Ternary alloy on the bcc lattice: how to share the energy among clusters

The infinite bcc lattice consists of the integer points (x, y, z) with all three coordinates even or all odd, with metric R² = x² + y² + z². Each site holds an atom X, Y or Z. An X or Y has the energy −μ, and a pair of them has V, labelled by its symmetry class and species. Z has no energy.

class | R² | example | pairs per site
1 | 3 | (0,0,0) to (1,1,1) | 4
3 | 8 | (0,0,0) to (2,2,0) | 6

Bound the ground-state energy per site, E₀, for (V₁_XX, V₁_YY, V₁_XY, V₃_XX, V₃_YY, V₃_XY, μ_X, μ_Y) = (5, 3, 1, 1, 1, 1, 13, 18), (4, −1, 1, −2, 2, 1, 11, 14) and (3, 3, 2, 2, 1, 1, 22, 2).

With θ and P the fractions of sites and of ordered pairs that hold those species, the energy per site is E = 4V₁_XX P₁_XX + 4V₁_YY P₁_YY + 8V₁_XY P₁_XY + 6V₃_XX P₃_XX + 6V₃_YY P₃_YY + 12V₃_XY P₃_XY − μ_X θ_X − μ_Y θ_Y. If a cluster's energy ε averages to E over its symmetry images, then E₀ ≥ min ε. Equal shares divide each coefficient by the number of such terms in the cluster. Optimized shares, from a linear program, move weight between terms that are congruent under the lattice's symmetries. Consistent marginals also allow differences of congruent products that are not in H, which average to zero too. Every bound is checked exactly on all states. The clusters need not be nested, and a site's letter also stands for its value.

sites | cluster | terms in θ_X, θ_Y, P₁_XX, P₁_YY, P₁_XY, P₃_XX, P₃_YY, P₃_XY | states up to symmetry
5 | a (0,0,0), b (2,2,0), c (1,1,1), d (2,0,2), e (0,2,2) | 5, 5, 4, 4, 8, 6, 6, 12 | 45
6 | a (1,1,−1), b (2,0,0), c (0,2,0), d (1,−1,1), e (−1,1,1), f (0,0,2) | 6, 6, 6, 6, 12, 6, 6, 12 | 92
7 | a (0,0,0), b (0,2,0), c (2,2,0), d (1,1,1), e (0,0,2), f (2,0,2), g (2,2,2) | 7, 7, 6, 6, 12, 6, 6, 12 | 276
9 | a (0,0,0), b (2,0,0), c (0,2,0), d (2,2,0), e (1,1,1), f (0,0,2), g (2,0,2), k (0,2,2), l (2,2,2) | 9, 9, 8, 8, 16, 12, 12, 24 | 801

For (5, 3, 1, 1, 1, 1, 13, 18), take species X at (0,0,0); species Z at (0,0,2); otherwise species Y, with periods (0,2,0), (2,0,2), (2,0,−2) (4-site cell). Its moments (θ_X, θ_Y, P₁_XX, P₁_YY, P₁_XY, P₃_XX, P₃_YY, P₃_XY) are (1/4, 1/2, 0, 0, 1/4, 1/12, 1/2, 0), so E₀ ≤ −27/4. The table gives a lowest state of each cluster under equal shares, and its lower bounds. Gaps, in brackets, are relative to the ordering energy (a uniformly random configuration’s energy minus this one’s), −29/9 + 27/4 = 127/36. Consistent marginals gain nothing over optimized shares on these clusters. An entry “same” repeats the bound to its left.

sites | lowest state | equal | optimized
5 | YYZYY | −42/5 (47%) | −27/4
6 | ZXXYYZ | −7 (7.1%) | same
7 | YYYZYYY | −66/7 (76%) | −41/6 (2.4%)
9 | YYYYZYYYY | −10 (92%) | −27/4

So E₀ = −27/4. On 5 sites equal shares pick YYZYY, which, averaged over the cluster's symmetries, gives ⟨cʸ⟩ = 0 but ⟨aʸ⟩ = 1 (aˣ is 1 if a holds X, and otherwise 0), although these are congruent.

For (4, −1, 1, −2, 2, 1, 11, 14), take species Y at (0,0,0); species Z at (2,0,0), (0,2,0), (0,0,2); otherwise species X, with periods (2,2,2), (2,−2,2), (−2,2,2) (8-site cell). Its moments are (1/2, 1/8, 0, 0, 1/8, 1/2, 0, 0), so E₀ ≤ −49/4. Gaps, in brackets, are relative to the ordering energy, −43/9 + 49/4 = 269/36. Consistent marginals gain nothing over optimized shares on these clusters.

sites | lowest state | equal | optimized
5 | XXZXX | −104/5 (114%) | −49/4
6 | ZXXZYX | −25/2 (3.3%) | same
7 | XXXZXXX | −150/7 (123%) | −25/2 (3.3%)
9 | XXXXZXXXX | −196/9 (128%) | −49/4

So E₀ = −49/4. On 5 sites equal shares pick XXZXX, which gives ⟨cˣ⟩ = 0 but ⟨aˣ⟩ = 1.

For (3, 3, 2, 2, 1, 1, 22, 2), take species X where 3x − z ≡ 0, 2 mod 8; otherwise species Z (4-site cell). Its moments are (1/2, 0, 1/8, 0, 0, 1/4, 0, 0), so E₀ ≤ −13/2. Gaps, in brackets, are relative to the ordering energy, −2/9 + 13/2 = 113/18. Consistent marginals gain nothing over optimized shares on these clusters.

sites | lowest state | equal | optimized
5 | ZXZXX | −36/5 (11%) | −13/2
6 | ZZXXZZ | −22/3 (13%) | same
7 | ZZXZXXX | −60/7 (33%) | −7 (8.0%)
9 | ZZXXZXXXX | −26/3 (35%) | −13/2

So E₀ = −13/2.

The linear programs for the two largest clusters took 0.1 s on 7 sites and 0.3 s on 9 sites.